Zero-point energy of FSbCl with the exact kinetic energy

In FSbCl, let ρ₁ and ρ₂ be the vectors from the central Sb to F and Cl, in units of 1.928 and 2.356 Å, and θ the angle between them. Put uᵢ = 1/|ρᵢ|, zᵢ = 1 − uᵢ and d = cos θ + 0.127. With the commonest isotopes and the centre of mass removed, in cm⁻¹,

H = −0.2387∇₁² − 0.08685∇₂² − (0.1937∇₁ + 0.1585∇₂)² + V₁ + V₂ + (0.2387u₁² + 0.08685u₂²)(53100d² + 31000d³) + W,
V₁ = 327000z₁² − 441000z₁³ + 20000000z₁⁶,
V₂ = 291000z₂² − 434000z₂³ + 30000000z₂⁶,
W = 36000z₁z₂ + 4000z₁u₁d + 5300z₂u₂d.

The potential was fitted to B3LYP/def2-TZVPP gradients near equilibrium, except for the sixth powers, which were added to keep each Vᵢ above most of its quadratic term. The rounded numbers define H. Bound the lowest of its levels E₀ ≤ E₁ ≤ … with zero angular momentum. All claims are about this model, not about experiment.

Bounds, including any figure marked "at least", are rounded outwards (lower ones down, upper ones up), and the coefficients of inequalities in the safe direction. Gaps and percentages come from the printed bounds.

Three steps lead to a solvable operator below H. The term with the sum of gradients is the central Sb atom's kinetic energy, which is nonnegative and is dropped. By Sturm's theorem V₁ ≥ 268000z₁² and V₂ ≥ 241000z₂². And completing squares, 36000z₁z₂ ≥ −14400z₁² − 22500z₂², 4000z₁u₁d ≥ −2470z₁² − 6800·0.2387u₁²d² and 5300z₂u₂d ≥ −11900z₂² − 6800·0.08685u₂²d².

At zero angular momentum ψ depends only on the lengths ρᵢ and on c = cos θ, and on ρ₁ρ₂ψ each −∇ᵢ² acts as −∂²/∂ρᵢ² + uᵢ²L², with L² = −∂_c(1 − c²)∂_c. What is left therefore separates, since both bonds see the same angular operator L² + 46300d² + 31000d³. Its lowest levels λ are at least 212.34, 636.22 and 1057.07, as found in Legendre polynomials with the potential among high degrees replaced by its minimum.

Each bond is then a Kratzer problem k(−∂²/∂ρ² + λu²) + Dz², with levels D(1 − g/n²) for g = D/k and n = v + ½ + √(g + λ + ¼), v = 0, 1, …. For Sb–F, k = 0.2387 and D = 268000 − 14400 − 2470 = 251130, so g ≈ 1052070 and the lowest has n − √g ≈ 0.603626 and an energy of at least 295.31. For Sb–Cl, k = 0.08685 and D = 241000 − 22500 − 11900 = 206600, so g ≈ 2378810 and the lowest has n − √g ≈ 0.568916 and an energy of at least 152.33. Adding the two bonds' energies at the same λ, for quanta (v₁, v₂, angular), gives E₀ ≥ 447.64 from (0, 0, 0), E₁ ≥ 585.35 from (0, 0, 1), E₂ ≥ 714.98 from (0, 1, 0) and E₃ ≥ 721.99 from (0, 0, 2) (200 ms).

That bound on E₀ is 113.1 under the best upper bound below, or 20% of E₀. In the best trial state below (uncertified), the central atom's kinetic energy accounts for 46.4 of it, the lowered stretching curves for 41.6 and the cross terms for 23.6; the other 1.5 is gained by relaxing the state.

Temple's inequality needs a bound on E₁ above E₀ ≈ 560.7, and 585.35 leaves a margin of only 25. Call the separable operator H₀. The levels of H₀ + t(H − H₀) rise with t, so a lower bound at one t holds at all larger t, and for H. If at some t a level's Ritz value is under the known bound on the next, Lehmann's method bounds that level and all lower ones from below. Starting from the separable state (0, 1, 0), with 520 functions (30 s):

t | known | Ritz value of the level beneath, at this t | new bounds
0.92 | E₂ ≥ 714.98 | 709.2 | E₁ ≥ 709.1

Now take ρ₁^1089.2 exp(−1088ρ₁) ρ₂^1613.2 exp(−1612ρ₂) (1 − cos θ)^117(1 + cos θ)^90 times a polynomial in ρ₁, ρ₂ and cos θ. All integrals are rational multiples of its norm (4.2 s). The Ritz energy ε is an upper bound, and with E₁ ≥ 709.1 and the variance σ², Temple's lower bound is ε − σ²/(709.1 − ε), provided that the denominator is positive.

degree | functions | ε | σ² | Temple's bound | gap/E₀
0 | 1 | 561.8 | 803.0 | 556.2 | 1.0%
2 | 10 | 560.9 | 176.2 | 559.6 | 0.23%
4 | 35 | 560.739 | 1.778 | 560.726 | 0.0023%
6 | 84 | 560.73731 | 0.01889 | 560.73717 | 2.5×10⁻⁵%
8 | 165 | 560.737295 | 0.0005140 | 560.737291 | 7.1×10⁻⁷%

So 560.737291 ≤ E₀ ≤ 560.737295 for FSbCl. The harmonic frequencies of this H are 601.73, 362.39 and 160.39, and half their sum, 562.255, is too high by at least 1.5. The best state has ⟨z₁⟩ = 0.00197, ⟨z₂⟩ = 0.00129 and ⟨d⟩ = −0.0025, uncertified.

Gaps and ratios use the printed bounds unless stated. Intermediate decimals and uncertified values are each rounded from full precision, but the half sum and the gain from relaxing use the printed ones. The final lower bound is the row of degree 8.